A one-dimensional mixture of three Bose gases with contact repulsion

Spinless particles fill an infinite line, with ħ = 1, total density 1 and pair potentials λc δ(x − x′). We bound the ground-state energy per particle, E, at λ = 0.02, 0.2, 1 and 5.

Species | Density | Mass | c with A | c with B | c with C
A (boson) | 0.1 | 1 | 6 | 3 | 2
B (boson) | 0.8 | 1 | 3 | 4 | 4
C (boson) | 0.1 | 1 | 2 | 4 | 5

Bounds on E and e(γ) are rounded outwards (lower ones down, upper ones up). Gaps come from the printed numbers.

A Lieb–Liniger gas of density n, inverse mass μ and coupling g has the energy density μn³e(γ)/2, with γ = g/(μn). Here e rises from γ at weak coupling to π²/3, and is enclosed from its integral equation, at the unrounded γ. The lowest state of any symmetry is bosonic, so this is a lower bound for any set of species that share μ and g. Split H into such pieces, where the μ's of those that hold a species add to at most its 1/mass, and the g's of those that hold a pair to at most its λc. The pieces' energies add to a lower bound.

λ | Piece | n | μ | g | γ | e(γ) ≥ | Energy
0.02 | ABC | 1 | 0.52 | 0.04 | 0.0769 | 0.06825 | 0.017745
0.02 | AB | 0.9 | 0.15 | 0.012 | 0.0889 | 0.07815 | 0.004273
0.02 | BC | 0.9 | 0.33 | 0.0275 | 0.0926 | 0.08119 | 0.009766
0.02 | A | 0.1 | 0.33 | 0.068 | 2.06 | 1.071 | 0.000177
0.02 | C | 0.1 | 0.15 | 0.0325 | 2.17 | 1.106 | 0.000083
So E ≥ 0.03204. Unused coupling: AB 0.008, BB 0.0005, BC 0.0125.
0.2 | ABC | 1 | 0.53 | 0.4 | 0.755 | 0.51279 | 0.13589
0.2 | AB | 0.9 | 0.16 | 0.14 | 0.972 | 0.62546 | 0.03648
0.2 | BC | 0.9 | 0.304 | 0.26 | 0.950 | 0.61456 | 0.06810
0.2 | A | 0.1 | 0.31 | 0.66 | 21.3 | 2.7535 | 0.00043
0.2 | C | 0.1 | 0.166 | 0.34 | 20.5 | 2.7355 | 0.00023
So E ≥ 0.2411. Unused coupling: AB 0.06, BC 0.14.
1 | ABC | 1 | 0.55 | 2 | 3.64 | 1.506 | 0.4142
1 | AB | 0.9 | 0.16 | 0.7 | 4.86 | 1.745 | 0.1018
1 | BC | 0.9 | 0.29 | 1.3 | 4.98 | 1.765 | 0.1866
1 | A | 0.1 | 0.29 | 3.3 | 114 | 3.177 | 0.0005
1 | C | 0.1 | 0.16 | 1.7 | 106 | 3.169 | 0.0003
So E ≥ 0.703. Unused coupling: AB 0.3, BC 0.7.
5 | ABC | 1 | 0.71 | 10 | 14.1 | 2.534 | 0.8996
5 | AB | 0.9 | 0.1 | 3.5 | 38.9 | 2.976 | 0.1085
5 | BC | 0.9 | 0.187 | 6.5 | 38.6 | 2.974 | 0.2027
5 | A | 0.1 | 0.19 | 16.5 | 868 | 3.274 | 0.0003
5 | C | 0.1 | 0.103 | 8.5 | 825 | 3.273 | 0.0002
So E ≥ 1.211. Unused coupling: AB 1.5, BC 3.5.

From above, a group of species shares one Lieb–Liniger wavefunction, with μ averaged over its particles and g over its pairs. Groups that overlap are independent, and add the mean field λc n n′ for each two of their species.

λ | Group | n | μ | g | γ | e(γ) ≤ | Energy
0.02 | ABC | 1 | 1 | 0.0766 | 0.0766 | 0.06799 | 0.033995
So E ≤ 0.03400.
0.2 | ABC | 1 | 1 | 0.766 | 0.766 | 0.5190 | 0.25950
So E ≤ 0.2595.
1 | ABC | 1 | 1 | 3.83 | 3.83 | 1.549 | 0.7745
So E ≤ 0.775.
5 | ABC | 1 | 1 | 19.15 | 19.2 | 2.704 | 1.3520
So E ≤ 1.352.

Method | λ = 0.02 | λ = 0.2 | λ = 1 | λ = 5
E ≥, pieces of one species (0.02 s per λ) | 0.02301 | 0.1659 | 0.455 | 0.726
E ≥, pieces of up to two species (0.07 s) | 0.02918 | 0.2158 | 0.614 | 1.017
E ≥, pieces of up to three species (0.06 s) | 0.03204 | 0.2411 | 0.703 | 1.211
E ≤, all independent | 0.03462 | 0.2821 | 1.036 | 3.627
E ≤, one group | 0.03400 | 0.2595 | 0.775 | 1.352
E ≤, all apart | 0.03768 | 0.2825 | 0.817 | 1.376
E ≤, best grouping | 0.03400 | 0.2595 | 0.775 | 1.352
best gap/upper bound | 5.8% | 7.1% | 9.3% | 10%